Confining the equilibrium size of ¹Σ⁺ in two electrons on charges 1 and 3/4

Two electrons move in the continuum around fixed point charges: X(1) and X(2) are a distance R apart. In atomic units Ĥ = h₁ + h₂ + 1/r₁₂ + C/R, with h = −∇²/2 − 1/r_X(1) − (3/4)/r_X(2). Here C/R is the centres' exact repulsion, so C is 0.75. The point group is C∞v, of whose rotations about the z axis only multiples of 45° are used to sort the states. E(R) is the lowest level in ¹Σ⁺ (totally symmetric). Where is its minimum?

Bounds are rounded outwards (lower ones down, upper ones up), and each chord's constant term comes from its rounded slope. Gaps and percentages come from the printed numbers, and the gaps are rounded up.

At each size, h is replaced by certified lower bounds on its levels, and 1/r₁₂ by the smaller (Q r₁₂ Q)⁻¹ on a set Q of orbital pairs. That is Bazley's lower bound on E, and it also gives a ρ below the next level. A normalized ψ of K correlated Gaussians gives the upper bound λ, with residual r = (Ĥ − λ)ψ. For a shift c that makes Ĥ + c positive, (Ĥ − E)(Ĥ − ρ)/(Ĥ + c) ≥ 0. This weighted form of Temple's inequality puts E within the gap μ(ρ + c)/(ρ − λ) of λ, for a certified μ ≥ ⟨r|(Ĥ + c)⁻¹|r⟩, rounded up far enough to cover the rounding of λ. An uncertified scan with a small basis locates the well and guides the choice of sizes. At R = 1.49, where ρ = −0.653 and c = 3.137:

K | λ | weighted gap
8 | −0.925 | 0.0116·2.484/0.272 ≤ 0.106
16 | −0.9297 | 0.00246·2.484/0.2767 ≤ 0.0221
32 | −0.93067 | 0.000387·2.484/0.27767 ≤ 0.00347
64 | −0.930820 | 3.18×10⁻⁵·2.484/0.277820 ≤ 0.000285
128 | −0.9308311 | 2.40×10⁻⁶·2.484/0.2778311 ≤ 0.0000215
256 | −0.93083184 | 3.69×10⁻⁷·2.484/0.27783184 ≤ 0.00000330

The well's lowest upper bound is U = −0.93083184, at R = 1.49. Other sizes, each with its own c, can do with fewer Gaussians where they lie well above that:

R | Bazley | ρ | K | λ | weighted gap | best lower bound L | seconds
0.7 | −0.7323 | −0.349 | 16 | −0.7079 | 0.00183·3.48/0.3589 ≤ 0.0178 | −0.7257 | 6.2
1.13 | −0.9256 | −0.592 | 64 | −0.907340 | 2.78×10⁻⁵·2.765/0.315340 ≤ 0.000244 | −0.907584 | 8.8
1.35 | −0.9489 | −0.639 | 64 | −0.928162 | 3.10×10⁻⁵·2.586/0.289162 ≤ 0.000278 | −0.928440 | 8.3
1.44 | −0.9501 | −0.649 | 128 | −0.9305440 | 2.24×10⁻⁶·2.531/0.2815440 ≤ 0.0000202 | −0.9305642 | 14
1.47 | −0.9501 | −0.651 | 256 | −0.93079449 | 2.79×10⁻⁷·2.499/0.27979449 ≤ 0.00000250 | −0.93079699 | 29
1.48 | −0.9499 | −0.652 | 256 | −0.93082553 | 3.30×10⁻⁷·2.502/0.27882553 ≤ 0.00000297 | −0.93082850 | 29
1.49 | −0.9500 | −0.653 | 256 | −0.93083184 | 3.69×10⁻⁷·2.484/0.27783184 ≤ 0.00000330 | −0.93083514 | 32
1.495 | −0.9499 | −0.654 | 256 | −0.93082599 | 3.06×10⁻⁷·2.485/0.27682599 ≤ 0.00000275 | −0.93082874 | 31
1.505 | −0.9497 | −0.653 | 256 | −0.93079666 | 2.86×10⁻⁷·2.489/0.27779666 ≤ 0.00000257 | −0.93079923 | 33
1.535 | −0.9492 | −0.656 | 128 | −0.9305735 | 2.60×10⁻⁶·2.476/0.2745735 ≤ 0.0000235 | −0.9305970 | 14
1.62 | −0.9466 | −0.661 | 128 | −0.9289846 | 2.90×10⁻⁶·2.417/0.2679846 ≤ 0.0000262 | −0.9290108 | 13
1.9 | −0.9331 | −0.668 | 64 | −0.917048 | 3.66×10⁻⁵·2.318/0.249048 ≤ 0.000341 | −0.917389 | 7.0
2.8 | −0.8727 | −0.652 | 32 | −0.86115 | 0.000499·1.951/0.20915 ≤ 0.00466 | −0.86581 | 4.9
5.5 | −0.7878 | −0.667 | 8 | −0.7816 | 0.00852·1.927/0.1146 ≤ 0.1433 | −0.7878 | 4.1
11 | −0.7816 | −0.632 | 8 | −0.7787 | 0.00476·2.28/0.1467 ≤ 0.0740 | −0.7816 | 4.3

Scaling lengths by R turns R²Ĥ into a kinetic energy plus R times a fixed potential, so R²E is concave and lies above its chords. Between sizes a and b, R²(E − U) is therefore at least its own chord less |U|(R − a)(b − R). Give each size with L > U the reach w = R√((L − U)/|U|), rounded down. By Cauchy–Schwarz, E stays above U between two sizes whose reaches add up to more than the step between them:

R | L − U | w | w + next w, against the step
0.7 | 0.20513184 | 0.328 | 0.506 > 0.43
1.13 | 0.02324784 | 0.178 | 0.2464 > 0.22
1.35 | 0.00239184 | 0.0684 | 0.0928 > 0.09
1.44 | 0.00026764 | 0.0244 | 0.03339 > 0.03
1.47 | 0.00003485 | 0.00899 | 0.01179 > 0.01
1.48 | 0.00000334 | 0.0028 | —
1.49 | −0.00000330 | no reach | —
1.495 | 0.00000310 | 0.00272 | 0.01162 > 0.01
1.505 | 0.00003261 | 0.0089 | 0.0332 > 0.03
1.535 | 0.00023484 | 0.0243 | 0.0959 > 0.085
1.62 | 0.00182104 | 0.0716 | 0.2996 > 0.28
1.9 | 0.01344284 | 0.228 | 0.968 > 0.9
2.8 | 0.06502184 | 0.74 | 2.89 > 2.7
5.5 | 0.14303184 | 2.15 | 6.55 > 5.5
11 | 0.14923184 | 4.4 | —

For small R, uniting the centres and dropping the electrons' repulsion (1s², charge 7/4) gives E ≥ −3.0625 + 0.75/R, which is at least −0.57 up to R = 0.3. Its reach there is 0.186, and 0.514 > 0.4 joins it to R = 0.7. Over R ≤ 11, then, E is lowest between R = 1.48 and 1.495 (±0.50%), which proves a local minimum. The chords there, rounded down to R²E ≥ 2.05484475 − 2.76603480R and 2.06921918 − 2.77568207R, keep E above −0.9308427 and −0.9308356, so that minimum is in [−0.9308427, −0.93083184]. Reaching R = 11 from there costs at least 0.14923184. The minimum is between 0.14958184 and 0.1495927 below separated centres with one 1s electron on a charge 1 and one 1s electron on a charge 3/4 (−1/2 − 9/32 = −0.78125), a depth known to ±0.0036%. Bazley's bounds alone first exceed U at R = 1.13 and 2.8, going outwards.